Adding strictly correlated electrons to 5 sites of a triangular lattice

A finite lattice model has any number of electrons, at most two per site. Along two unit vectors at 60°, the sites are A (1,0), B (0,1), C (4,0), D (5,1), E (4,2):

   A     C
  B         D
           E

The Coulomb pair energy 36/r is rounded to w = 36, 21, 18, 12, 10, 8, 8, 7 at squared distances r² = 1, 3, 4, 9, 13, 19, 21, 25. A pair on one site has w = 50. For 0 ≤ x ≤ 1 the mean occupations are ρ = A 0.2 + x, B x, C 1.7, D 1.1, E 1.2. A plan is a mixture of configurations (lists of occupied sites) with these means, and V(x) is the least mean repulsion of any plan.

The pair energies are
   A  B  C  D  E
A 50 36 12  8  8
B    50 10  7  8
C       50 21 18
D          50 36
E             50

Lower bounds. For a potential u on the sites, let c be the least of repulsion minus summed u over the 243 configurations. Averaging over a plan gives V(x) ≥ c + Σ u_i ρ_i(x), a line of slope u_A + u_B. Each u below is optimal at the stated x, and a configuration that attains c is in brackets.
1. At x = 0, u = (36, 32, 97, 115, 112) has c = 218 − 475 = −257 (ACDDE) and Σuρ = 433 + 68x, so V ≥ 176 + 68x.
2. At x = 1, u = (122, 105, 119, 130, 128) has c = 408 − 856 = −448 (AABCDDE) and Σuρ = 523.3 + 227x, so V ≥ 75.3 + 227x.
3. Lines 1 and 2 cross at x ≈ 0.63, where u = (76, 71, 111, 122, 120) has c = 275 − 611 = −336 (ABCCDE) and Σuρ = 482.1 + 147x, so V ≥ 146.1 + 147x.
4. Lines 1 and 3 cross at x ≈ 0.38, where u = (40, 35, 101, 115, 112) has c = 204 − 469 = −265 (ACCDE) and Σuρ = 440.6 + 75x, so V ≥ 175.6 + 75x.
5. Lines 2 and 3 cross at x ≈ 0.89, where u = (88, 71, 111, 122, 120) has c = 301 − 649 = −348 (AACDEE) and Σuρ = 484.5 + 159x, so V ≥ 136.5 + 159x.
6. Lines 1 and 4 cross at x ≈ 0.06, where u = (39, 35, 100, 115, 112) has c = 218 − 481 = −263 (ACDDE) and Σuρ = 438.7 + 74x, so V ≥ 175.7 + 74x.
7. Lines 3 and 4 cross at x ≈ 0.41, where u = (73, 68, 108, 122, 119) has c = 286 − 612 = −326 (ABCDDE) and Σuρ = 475.2 + 141x, so V ≥ 149.2 + 141x.
8. Lines 3 and 7 cross at x ≈ 0.52, where u = (74, 69, 109, 122, 120) has c = 286 − 616 = −330 (ABCDDE) and Σuρ = 478.3 + 143x, so V ≥ 148.3 + 143x.

Upper bounds. At both ends, and wherever the highest line changes, a plan attains it:
x = 0: 0.7 CCDE + 0.2 ACDEE + 0.1 CDDE costs 0.7·164 + 0.2·215 + 0.1·182 = 176.
Lines 1 and 6, x = 0.3/6 = 0.05: 0.7 CCDE + 0.2 ACDEE + 0.05 ACDDE + 0.05 BCDDE costs 0.7·164 + 0.2·215 + 0.05·218 + 0.05·214 = 179.4.
Lines 6 and 4, x = 0.1: 0.6 CCDE + 0.2 ACDEE + 0.1 ACDDE + 0.1 BCCDE costs 0.6·164 + 0.2·215 + 0.1·218 + 0.1·199 = 183.1.
Lines 4 and 7, x = 26.4/66 = 0.4: 0.4 BCCDE + 0.3 ACCDE + 0.2 ACDEE + 0.1 ACDDE costs 0.4·199 + 0.3·204 + 0.2·215 + 0.1·218 = 205.6.
Lines 7 and 8, x = 0.9/2 = 0.45: 0.35 ACCDE + 0.35 BCCDE + 0.2 ACDEE + 0.1 ABCDDE costs 0.35·204 + 0.35·199 + 0.2·215 + 0.1·286 = 212.65.
Lines 8 and 3, x = 2.2/4 = 0.55: 0.45 ACCDE + 0.25 BCCDE + 0.2 ABCDEE + 0.1 ABCDDE costs 0.45·204 + 0.25·199 + 0.2·284 + 0.1·286 = 226.95.
Lines 3 and 5, x = 9.6/12 = 0.8: 0.5 ABCCDE + 0.2 ABCDEE + 0.2 ACCDE + 0.1 ABCDDE costs 0.5·275 + 0.2·284 + 0.2·204 + 0.1·286 = 263.7.
Lines 5 and 2, x = 61.2/68 = 0.9: 0.7 ABCCDE + 0.1 AACDEE + 0.1 ABCDDE + 0.1 ABCDEE costs 0.7·275 + 0.1·301 + 0.1·286 + 0.1·284 = 279.6.
x = 1: 0.7 ABCCDE + 0.1 AABCDDE + 0.1 AABCDEE + 0.1 ABCDEE costs 0.7·275 + 0.1·408 + 0.1·406 + 0.1·284 = 302.3.
Mixing neighbouring plans attains it in between, so V is exact throughout. Its greatest sag below its end-to-end chord is 20.92, and relative to that the largest gap was 96% with 2 lines, 11% with 3, 4.9% with 4, 3.1% with 5 or 6 and 0.64% with 7.

At a kink two potentials are optimal, so their difference stops a combination of counts n from fluctuating:
x | slope | in every optimal plan
0.05 | 68 → 74 | n(ABC) = 2
0.1 | 74 → 75 | n(AC) = 2
0.4 | 75 → 141 | 33n(AB) + 7n(CDE) = 61
0.45 | 141 → 143 | n(ABCE) = 4
0.55 | 143 → 147 | n(ABC) = 3
0.8 | 147 → 159 | n(A) = 1
0.9 | 159 → 227 | 17n(AB) + 4n(CDE) = 50
For any bias b between 159 and 227, V(x) − bx is least at x = 0.9. Of the slope's overall rise of 159, the kinks where the total number is sharp carry 66 at x = 0.4 (five electrons) and 68 at x = 0.9 (six electrons).